Weighted clusters for the spin-1/2 Heisenberg model on the doubled body-centred cubic lattice, J = (1, 0.6)

Spins 1/2 sit on the infinite doubled body-centred cubic lattice (two copies, or layers, joined site by site). Its 3D cell has two sites (A1, A2), and A1(1,0,0) is A1 shifted by (1,0,0) cells. Each cell's nine bonds form two symmetry classes:
class 1, J₁ = 1: A1–A1(1,0,0), A1–A1(0,1,0), A1–A1(0,0,1), A1–A1(1,1,1), A2–A2(1,0,0), A2–A2(0,1,0), A2–A2(0,0,1), A2–A2(1,1,1) (in a layer, making separate nets)
class 2, J₂ = 0.6: A1–A2 (rungs, making dimers)
H = Σ J Sᵢ·Sⱼ counts each bond once, with ħ = 1. Bound the ground-state energy per site, e.

Bounds are rounded outwards (lower ones down, upper ones up), and a tiny safety margin can shift even round values. Gaps and percentages come from the printed numbers.

Let c₁, c₂ be the means of ⟨S·S⟩ over each class. Then e = 4c₁ + 0.3 c₂. Adding angular momenta shows 8c₁ ≥ −5/2 on an eight-arm star and 8c₁ + c₂ ≥ −11/4 on a nine-arm star. Multiplying by 0.2 and 0.3 and summing gives e ≥ −1.3250.

Any state bounds e from above. These repeat a unit along the given cell vectors, perhaps with commuting or disjoint gates on top, so that interval arithmetic can evaluate them on the infinite lattice.
optimized unit | repeated by | e ≤
four unentangled spins | (1,1,0) (1,0,1) (0,1,1) | −1.075 + 10⁻⁶
four spins with 18 commuting gates exp(−iθSᶻSᶻ), one a bond, in local axes | (1,1,0) (1,0,1) (0,1,1) | −1.2033
one 16-site cluster | (2,2,2) (1,0,−1) (0,2,0) | −1.1302
one 16-site cluster joined by four 4-site gates | (2,2,2) (1,0,−1) (0,2,0) | −1.1641

For Anderson's cluster bound, spread one cell's total couplings, 8 for c₁ and 0.6 for c₂, over the matching terms in a cluster, to make an operator W. Averaged over its symmetry copies, ⟨W⟩ = 2e in the ground state, so e ≥ λ/2 for its lowest eigenvalue λ. The weights can be tuned, and other terms added with weights that cancel over equivalent places, since neither changes that average. These are six of 43 clusters tried with tuned weights, each the best trade-off of bound and simplicity in its size range, except III, picked as a weaker contrast:
I, a class-1 square with one of its 26 neighbours: A1, A1(1,0,0), A1(1,1,0), A1(0,1,0), A2(0,1,0)
II, A1 with six of its nine neighbours: A1, A1(−1,0,0), A1(1,0,0), A1(0,−1,0), A1(0,0,−1), A1(1,1,1), A2
III, a square with four of its 28 neighbours: A1, A2, A2(1,0,0), A1(1,0,0), A1(−1,0,0), A2(−1,0,0), A1(2,0,0), A2(2,0,0)
IV, A1 with its nine neighbours: A1, A2, A1(1,0,0), A1(−1,0,0), A1(0,1,0), A1(0,−1,0), A1(0,0,1), A1(0,0,−1), A1(1,1,1), A1(−1,−1,−1)
V, A1 with its nine neighbours and three further sites: A1, A1(−1,0,0), A1(1,0,0), A1(0,−1,0), A1(0,0,−1), A1(1,1,1), A2, A1(0,1,0), A1(0,0,1), A1(−1,−1,−1), A1(−1,−1,0), A1(−1,0,−1), A1(0,1,1)
VI, A1 with its nine neighbours and six further sites: A1, A2, A1(1,0,0), A1(−1,0,0), A1(0,1,0), A1(0,−1,0), A1(0,0,1), A1(0,0,−1), A1(1,1,1), A1(−1,−1,−1), A1(1,1,0), A1(−1,−1,0), A1(1,0,1), A1(−1,0,−1), A1(0,1,1), A1(0,−1,−1)

The table has certified lower bounds on e, with the number of free weights in brackets. The gap is from a row's best bound to the best trial state's energy, relative to that energy's magnitude, 1.2033.
cluster | sites | bonds by class | equal weights | tuned weights | added pair terms | added four-site terms | gap | seconds
I | 5 | 4+1 | −2.0158 | −2.0121 (1) | none free | none free | 67% | <0.1
II | 7 | 5+1 | −1.4593 | −1.4593 (2) | −1.4593 (5) | −1.4593 (14) | 21% | <0.1
III | 8 | 6+4 | −2.1627 | −2.0084 (2) | −2.0084 (3) | −2.0084 (13) | 67% | 0.2
IV | 10 | 8+1 | −1.3184 | none free | none free | none free | 9.6% | 0.2
V | 13 | 20+1 | −1.4343 | −1.3182 (6) | −1.3176 (19) | not run | 9.5% | 2
VI | 16 | 32+1 | −1.4549 | −1.3181 (1) | −1.3174 (3) | not run | 9.5% | 10
On VI, tuned weights close 54% of the gap from −1.4549 and added pair terms 0.28%. The 7 sites of II beat the 8 of III by 0.5491.

Number the sites of IV from 1 to 10. Equal weights put 1 for c₁ on 1–3, 1–4, 1–5, 1–6, 1–7, 1–8, 1–9, 1–10; 0.6 for c₂ on 1–2. For total Sᶻ = 2, 3, 4, 5, W's lowest levels are −2.6366, −2.6366, −2.6366, 2.1500, and no other sector goes below the least of them. Interval Cholesky factorization proves W ≥ −2.6367, so e ≥ −1.3184.

The best lower bound is the table's entry for VI with added pair terms, whose certificate isn't printed. So −1.3174 ≤ e ≤ −1.2033, which is 0.1283 to 0.2424 below the unentangled state's −1.075. Quantum Monte Carlo on 1024 sites at temperature 1/40 gives an uncertified −1.2190 ± 0.0002, 86% of the way from the lower bound to the upper.
uncertified mean | optimum of cluster VI | best trial state | difference × coefficient in e
c₁ | −0.3091 | −0.2817 | 0.1096
c₂ | −0.2699 | −0.2545 | 0.0046
The last column adds up to 0.1142, which differs from cluster VI's gap of 0.1141 owing to rounding.

Retuning cluster V, without added terms, at other values of J₂ gives these bounds, beside its uncertified means:
J₂ | e ≥ | c₁ | c₂
0 | −1.2501 | −0.31 | 0.24
0.2 | −1.2703 | −0.31 | −0.22
0.4 | −1.2931 | −0.31 | −0.24
0.8 | −1.3456 | −0.31 | −0.28
1 | −1.3751 | −0.31 | −0.31
1.4 | −1.4405 | −0.30 | −0.35
Used as a trial state at another J₂, the original ground state has energy e + (0.5 c₂)(J₂ − 0.6), which can't be below that row's bound. Since e ≤ −1.2033, J₂ = 1.4 gives c₂ ≥ (−1.4405 + 1.2033)/0.4 ≥ −0.593 and J₂ = 0 gives c₂ ≤ (−1.2501 + 1.2033)/(−0.3) ≤ 0.156.